Certifying the spin gap of a triakis tetrahedron in the Hubbard model

The eight sites have one orbital each, and the 18 bonds are 1–2–3–4, 1–3, 1–4, 1–5, 1–6, 1–7, 2–4, 2–5, 2–6, 2–8, 3–5, 3–7, 3–8, 4–6, 4–7 and 4–8. The Hamiltonian is H = −t Σ hᵢⱼ + U Σ nᵢ↑nᵢ↓, where hᵢⱼ = Σσ (c†ᵢσ cⱼσ + h.c.) hops along a bond. Here t = 1 and U = 2, so energies are in units of t.

For six electrons in this finite lattice model, E(S) is the lowest energy with total spin S. Which spin lies lowest, and by how much?

Bounds are rounded outwards (lower ones down, upper ones up). Gaps and percentages come from the rounded numbers.

The one-electron levels are −4.854, −0.618 (three times), 1.618 (three times) and 1.854, so six free electrons leave an open shell, with four in the three orbitals at −0.618.

S | multiplets | free electrons | E(S) ≤ (numerical eigenvector)
0 | 1,176 | −12.18 | −10.569
1 | 1,512 | −12.18 | −10.494
2 | 420 | −9.94 | −8.877
3 | 28 | −3.47 | −3.472

The trial states suggest Δ = E(1) − E(0) ≈ 0.075, but a positive lower bound on Δ needs a lower bound on E(1) above −10.569. We minimize ⟨H⟩ over moments for which ⟨A†B⟩ is a positive semidefinite matrix, and verify the dual solution in interval arithmetic. The sector enters as ⟨A†Z⟩ = 0 for Z = Σnᵢ − 6 and the total Sᶻ − S and S⁺, which annihilate a multiplet's top state. Moments are averaged over the 24 permutations of the sites that preserve H. Rung 0 draws A and B from 1, cᵢσ, nᵢ, nᵢ↑nᵢ↓, cᵢ↑cᵢ↓ and the spins Sᵢ, and each later rung adds a family, all together with adjoints, spin-rotated images and i ↔ j.

rung | added | moments | seconds | E(0) ≥ | E(1) ≥ | Δ ≥ | Δ ≤
0 | – | 30 and 52 | 0.1 | −12.181 | −12.181 | −1.612 | 1.687
1 | nᵢ↓cᵢ↑ on the 8 sites | 40 and 72 | 0.1 | −11.366 | −10.962 | −0.393 | 0.872
2 | Sᶻᵢcⱼ↑ + S⁻ᵢcⱼ↓ on the 18 bonds | 92 and 185 | 0.4 | −10.904 | −10.739 | −0.170 | 0.410
3 | Sᶻᵢcₖ↑ + S⁻ᵢcₖ↓ on the 10 pairs i, k two bonds apart | 138 and 296 | 0.8 | −10.707 | −10.612 | −0.043 | 0.213
4 | nᵢcⱼ↑ on the 18 bonds | 223 and 482 | 2.5 | −10.695 | −10.595 | −0.026 | 0.201
5 | c†ⱼ↓cᵢ↑cᵢ↓ on the 18 bonds | 330 and 707 | 4.9 | −10.671 | −10.577 | −0.008 | 0.177
6 | c†ᵢσ cⱼσ′ and cᵢσ cⱼσ′ on the 18 bonds | 352 and 769 | 4.6 | −10.662 | −10.563 | 0.006 | 0.168

Rung 6 is the first to prove Δ > 0, and the last bracket is 216% as wide as the expected gap. For the other spins, rung 0 without the condition on S⁺ gives E(S) ≥ −9.945 for all S ≥ 2. So the ground state is a singlet, and these bounds put every other spin at least 0.006 higher. Here the sectors are small enough for verified Cholesky factorizations of H − E. With the numerical eigenvectors they give −10.5693 ≤ E(0) ≤ −10.5692 and −10.4942 ≤ E(1) ≤ −10.4941, so 0.0750 ≤ Δ ≤ 0.0752. The differences of each rung's two lower bounds, 0.404, 0.165, 0.095, 0.100, 0.094 and 0.099 from rung 1 on, are only estimates. At rung 6, a rotation-invariant mixture with only ⟨S²⟩ ≥ 2 has 352 moments and gives E(1) ≥ −10.622, a loss of 0.059. Keeping Sᶻ = 1 but dropping the condition on S⁺ gives −10.563, with no loss at these digits.

Some uncertified moments at rung 6, beside the symmetry-averaged trial states', are:

moment | S = 0, optimum | S = 0, trial | S = 1, optimum | S = 1, trial
⟨Sᶻ₁⟩ | 0.000 | 0.000 | 0.059 | 0.055
⟨Sᶻ₅⟩ | 0.000 | 0.000 | 0.191 | 0.195
⟨h₁₂⟩ | 0.536 | 0.545 | 0.536 | 0.542
⟨h₁₅⟩ | 0.720 | 0.715 | 0.718 | 0.719
electrons per orbital at −4.854 | 1.980 | 1.982 | 1.981 | 1.984
electrons per orbital at −0.618 | 1.306 | 1.305 | 1.301 | 1.306
electrons per orbital at 1.618 | 0.018 | 0.014 | 0.023 | 0.018
electrons per orbital at 1.854 | 0.048 | 0.062 | 0.046 | 0.046

For other values of U the first rungs give these lower bounds on Δ.

U | E(0) ≤ | E(1) ≤ | difference | rung 1 | rung 2 | rung 3 | rung 4 | rung 5 | rung 6
−8 | −28.800 | −23.920 | 4.880 | 3.270 | 3.514 | 3.841 | 4.062 | 4.352 | 4.390
−2 | −15.469 | −14.479 | 0.990 | 0.499 | 0.597 | 0.771 | 0.805 | 0.882 | 0.912
1 | −11.285 | −11.259 | 0.026 | −0.131 | −0.062 | −0.014 | −0.007 | 0.000 | 0.007
4 | −9.515 | −9.363 | 0.152 | −0.874 | −0.339 | −0.114 | −0.080 | −0.044 | −0.020
8 | −8.285 | −8.091 | 0.194 | −1.311 | −0.487 | −0.224 | −0.157 | −0.108 | −0.075
16 | −7.213 | −7.031 | 0.182 | −1.484 | −0.579 | −0.325 | −0.226 | −0.169 | −0.135